Extinction rate of a population with threshold infection, death by crowding and triplet annihilation

Each site of an infinite chain is empty (0) or holds a particle (1). Strings of adjacent sites change as follows:
1 → 0 at rate 1
100 → 110, 001 → 011 and 101 → 111 at rate 0.25 each
111 → 101 at rate 0.25
111 → 000 at rate 0.5
Bound the gap α above the empty state: the supremum of the rates at which the mean particle number decays exponentially from every finite start.

Bounds are rounded outwards (lower ones down, upper ones up). Percentages come from the printed bounds.

Let [w] count the occurrences of a pattern w, with * for any site, and let a prime denote the expected rate of change. Empty sites can be eliminated, as in [10] = [1] − [11]. Then
[1]′ = −0.5[1] − 0.5[11] − 0.25[1*1] − 1.5[111]
[11]′ = 0.5[1] − 2.5[11] − 1.5[111] − [1111]
[1*1]′ = 0.5[11] − 2[1*1] − [111] + 0.5[1**1] − 0.5[1*11] − 0.5[11*1] − [1111] − 0.5[1*111] − 0.5[111*1]

Lower bounds. These equations need not close. It is enough to find a combination F, at least a multiple of the particle number, with F′ ≤ −γF in every finite configuration; then α ≥ γ.
- F = [1] has F′ = −0.5[1] − 0.5[11] − 0.25[1*1] − 1.5[111]. On the configurations 1, 11, 101, 111, 1001, 1011, 1101, 1111, −F′/F is 0.50, 0.75, 0.63, 1.42, 0.50, 0.75, 0.75, 1.75. In general −F′ − 0.5F = 0.5[11] + 0.25[101] + 1.75[111] ≥ 0, so α ≥ 0.5.
- F = 15[1] − 4[11] = 11[1] + 4[01] has F′ = −9.5[1] + 2.5[11] − 3.75[1*1] − 16.5[111] + 4[1111]. On the configurations 1, 11, 101, 111, 1001, 1011, 1101, 1111, −F′/F is 0.63, 0.63, 0.76, 1.18, 0.63, 0.73, 0.73, 1.40. In general −F′ − 0.63F = 0.05[1] + 0.02[11] + 3.75[101] + 16.25[111] + 4[0111] ≥ 0, so α ≥ 0.63.
- F = 6[1] − 2[11] − [1*1] = 3[1] + 2[01] + [001] + [011] has F′ = −4[1] + 1.5[11] + 0.5[1*1] − 5[111] − 0.5[1**1] + 0.5[1*11] + 0.5[11*1] + 3[1111] + 0.5[1*111] + 0.5[111*1]. On the configurations 1, 11, 101, 111, 1001, 1011, 1101, 1111, −F′/F is 0.67, 0.65, 0.68, 1.04, 0.71, 0.67, 0.67, 1.06. In general −F′ − 0.65F = 0.1[010] + 0.15[101] + 0.55[111] + 3.5[0111] + 0.5[1001] + 0.5[00111] + [01111] + 0.5[11100] ≥ 0, so α ≥ 0.65.

Upper bounds. Ending the process once its particles span more than 3 sites only speeds the decay. The shapes 1, 11, 101, 111 then have the generator G = [[−1.5,0.5,0,0], [2,−2.5,0,0.5], [2,0,−2.75,0.25], [0,2,1.25,−4.25]]. The vector f = (8, 12, 9, 10) has −Gf = (6, 9, 6.25, 7.25) ≤ 0.750f, so α ≤ 0.750. Widths 2, 4, 6, 9, 12 with f optimized give 0.882, 0.710, 0.6931, 0.691305, 0.691249 (the last in 4 s).

An F with F′ ≥ −γF likewise gives α ≤ γ. Linear programs over the patterns up to each length, verified in integers, give:
length | α ≥ | α ≤ | seconds
1 | 0.500 | 2.75 | 0.2
2 | 0.633 | 1.00 | 0.2
3 | 0.662 | 0.768 | 0.2
4 | 0.6901 | 0.711 | 0.3
5 | 0.691150 | 0.6971 | 0.4
6 | 0.691230 | 0.6931 | 0.7
8 | 0.691240 | 0.69142 | 16

So 0.691240 ≤ α ≤ 0.691249, a width of 0.0013% of the upper bound. Counts of single sites reach 72% of the upper bound.